Weighted clusters for the spin-1/2 Heisenberg model on a modulated hyperkagome lattice, J = (0.6, −1)

Spins 1/2 sit on an infinite hyperkagome lattice with a periodic pattern of couplings. Its 3D cell has six sites (A1 to A4, B1, B2), and A2(0,0,−1) is A2 shifted by (0,0,−1) cells. Each cell's twelve bonds form two symmetry classes:
class 1, J₁ = 0.6: A1–A2(0,0,−1), A1–A3, A2–A4, A3–A4(0,1,0) (making chains)
class 2, J₂ = −1: A1–B1, A1–B2(0,0,−1), A2–B1, A2–B2, A3–B1, A3–B2(1,1,0), A4–B1, A4–B2(1,0,0) (making a connected net)
H = Σ J Sᵢ·Sⱼ counts each bond once, with ħ = 1. Bound the ground-state energy per site, e.

Bounds are rounded outwards (lower ones down, upper ones up), and a tiny safety margin can shift even round values. Unless stated otherwise, gaps and percentages come from the printed numbers.

Let c₁, c₂ be the means of ⟨S·S⟩ over each class. Then e = 0.4 c₁ − (4/3)c₂. Adding angular momenta shows −c₂ ≥ −1/4 on a bond and 2c₁ ≥ −1 on a two-arm star (A1, A3, A2(0,0,−1)). Multiplying by 4/3 and 0.2 and summing gives e ≥ −0.5334.

Any state bounds e from above. These repeat a unit along the given cell vectors, perhaps with commuting or disjoint gates on top, so that interval arithmetic can evaluate them on the infinite lattice.
optimized unit | repeated by | e ≤
six unentangled spins | (1,0,0) (0,1,0) (0,0,1) | −0.2388
six spins with 12 commuting gates exp(−iθSᶻSᶻ), one a bond, in local axes | (1,0,0) (0,1,0) (0,0,1) | −0.2473
one 12-site cluster | (1,1,2) (1,0,0) (0,1,0) | −0.2549
one 12-site cluster joined by three 4-site gates | (1,1,2) (1,0,0) (0,1,0) | −0.2604

For Anderson's cluster bound, spread one cell's total couplings, 2.4 for c₁ and −8 for c₂, over the matching terms in a cluster, to make an operator W. Averaged over its symmetry copies, ⟨W⟩ = 6e in the ground state, so e ≥ λ/6 for its lowest eigenvalue λ. The weights can be tuned, and other terms added with weights that cancel over equivalent places, since neither changes that average. These are six of 48 clusters tried with tuned weights, each the best trade-off of bound and simplicity in its size range, except V, picked as a weaker contrast:
I, a triangle with two of its six neighbours: A1, A3, B1, A2(0,0,−1), A4(0,1,0)
II, a triangle with four of its six neighbours: A1, A3, B1, A2(0,0,−1), A4(0,1,0), B2(0,0,−1), B2(1,1,0)
III, a triangle with four of its six neighbours and four further sites: A1, A3, B1, A2(0,0,−1), A4(0,1,0), B2(0,0,−1), B2(1,1,0), A2(0,1,0), A4(0,0,−1), B1(0,1,0), B1(0,0,−1)
IV, a triangle with its six neighbours and four further sites: A1, A3, B1, A2(0,0,−1), A4(0,1,0), B2(0,0,−1), B2(1,1,0), A2, A4, A2(0,1,0), A4(0,0,−1), B1(0,1,0), B1(0,0,−1)
V, B1 with its four neighbours and eight further sites: B1, A1, A2, A3, A4, B2, B2(1,0,0), B2(0,0,−1), B2(1,1,0), A1(0,0,1), A2(0,0,−1), A3(0,−1,0), A4(0,1,0)
VI, a decagon with six of its ten neighbours: A1, A3, A4(0,1,0), A2(0,1,0), B2(0,1,0), A3(−1,0,0), A1(−1,0,0), A2(−1,0,−1), A4(−1,0,−1), B2(0,0,−1), B2(1,1,0), B2(−1,0,−1), B1, B1(−1,0,0), B1(0,1,0), B1(−1,0,−1)

The table has certified lower bounds on e, with the number of free weights in brackets. The gap is from a row's best bound to the best trial state's energy, relative to that energy's magnitude, 0.2604.
cluster | sites | bonds by class | equal weights | tuned weights | added pair terms | added four-site terms | gap | seconds
I | 5 | 3+2 | −0.4397 | −0.2801 (1) | none free | none free | 7.6% | <0.1
II | 7 | 3+6 | −0.2785 | −0.2752 (3) | −0.2742 (4) | −0.2742 (10) | 5.3% | <0.1
III | 11 | 5+10 | −0.2749 | −0.2721 (6) | −0.2717 (16) | not run | 4.3% | 0.5
IV | 13 | 6+12 | −0.2791 | −0.2717 (8) | −0.2713 (18) | not run | 4.2% | 3
V | 13 | 6+12 | −0.2758 | −0.2739 (3) | −0.2726 (4) | not run | 4.7% | 0.8
VI | 16 | 6+16 | −0.3182 | −0.2752 (4) | −0.2735 (9) | not run | 5.0% | 28
On IV, tuned weights close 40% of the gap from −0.2791 and added pair terms 2.1%. The 13 sites of IV beat the 16 of VI by 0.0022.

Number the sites of III from 1 to 11. Each row's terms share its weight evenly.
for | terms | equal weight | mean in a ground state of that W | tuned weight
c₁ | 1–2 | 0.48 | −0.360 | 0.65
c₁ | 1–4, 2–5 | 0.96 | −0.216 | 1.11
c₁ | 4–9, 5–8 | 0.96 | −0.562 | 0.64
c₂ | 1–3, 2–3 | −1.6 | 0.097 | −2.04
c₂ | 1–6, 2–7 | −1.6 | 0.136 | −1.87
c₂ | 4–6, 5–7 | −1.6 | 0.129 | −1.78
c₂ | 4–11, 5–10 | −1.6 | 0.043 | −1.2
c₂ | 8–10, 9–11 | −1.6 | 0.050 | −1.11
Equal weights let c₁ be −0.562 on 4–9 but −0.216 on the equivalent 1–4. Tuning gives these two terms the weights 0.32 and 0.56, and both means become −0.345 in a mixture of the tuned W's lowest states. For total Sᶻ = 1/2, 3/2, 5/2, 7/2, 9/2, W's lowest levels are −1.6323, −1.6323, −1.6323, −1.6317, −1.5902, and no other sector goes below the least of them. With these rounded weights, interval Cholesky factorization proves W ≥ −1.6324, so e ≥ −0.2721.

That optimum still tells apart operators that the lattice makes equivalent. Added terms equalize the sets (a) and (b) in turn, each the best of up to four tried, using five of the ten further free weights.
set | added terms | mean just before its turn | weight
(a) | S·S on 1–7, 2–6 | −0.005 | 0.032
(a) | S·S on 1–11, 2–10 | 0.003 | 0.099
(a) | S·S on 3–4, 3–5 | −0.020 | −0.104
(a) | S·S on 6–9, 7–8 | −0.036 | −0.027
(b) | S·S on 1–10, 2–11 | 0.057 | 0.045
(b) | S·S on 3–8, 3–9 | 0.028 | −0.04
(b) | S·S on 4–7, 5–6 | 0.035 | −0.005
The eight earlier weights are now 0.917, 1.089, 0.394, −3.303, −1.793, −1.745, −0.583, −0.576. With this rounding, W ≥ −1.6301, so e ≥ −0.2717, a gain of 0.0004. With unrounded weights, the two steps bring 67% and 33% of the gain.

The best lower bound is the table's entry for IV with added pair terms, whose certificate isn't printed. So −0.2713 ≤ e ≤ −0.2604, which is 0.0216 to 0.0325 below the unentangled state's −0.2388. Diagonalizing 18 sites with periods (1,1,−1) (1,0,1) (0,1,1) gives an uncertified −0.2667.
uncertified mean | optimum of cluster IV | best trial state | difference × coefficient in e
c₁ | −0.3370 | −0.3133 | 0.0095
c₂ | 0.1023 | 0.1014 | 0.0012
The last column adds up to 0.0107, which differs from cluster IV's gap of 0.0109 owing to rounding.

Retuning cluster IV, without added terms, at other values of J₁ gives these bounds, beside its uncertified means:
J₁ | e ≥ | c₁ | c₂
0 | −0.3334 | 0.25 | 0.25
0.2 | −0.3001 | 0.25 | 0.25
0.4 | −0.2667 | 0.25 | 0.25
0.8 | −0.3206 | −0.38 | 0.09
1 | −0.3728 | −0.40 | 0.08
1.4 | −0.4840 | −0.43 | 0.06
Used as a trial state at another J₁, the original ground state has energy e + ((2/3)c₁)(J₁ − 0.6), which can't be below that row's bound. Since e ≤ −0.2604, J₁ = 1.4 gives c₁ ≥ (−0.4840 + 0.2604)/(8/15) ≥ −0.420 and J₁ = 0.4 gives c₁ ≤ (−0.2667 + 0.2604)/(−2/15) ≤ 0.048.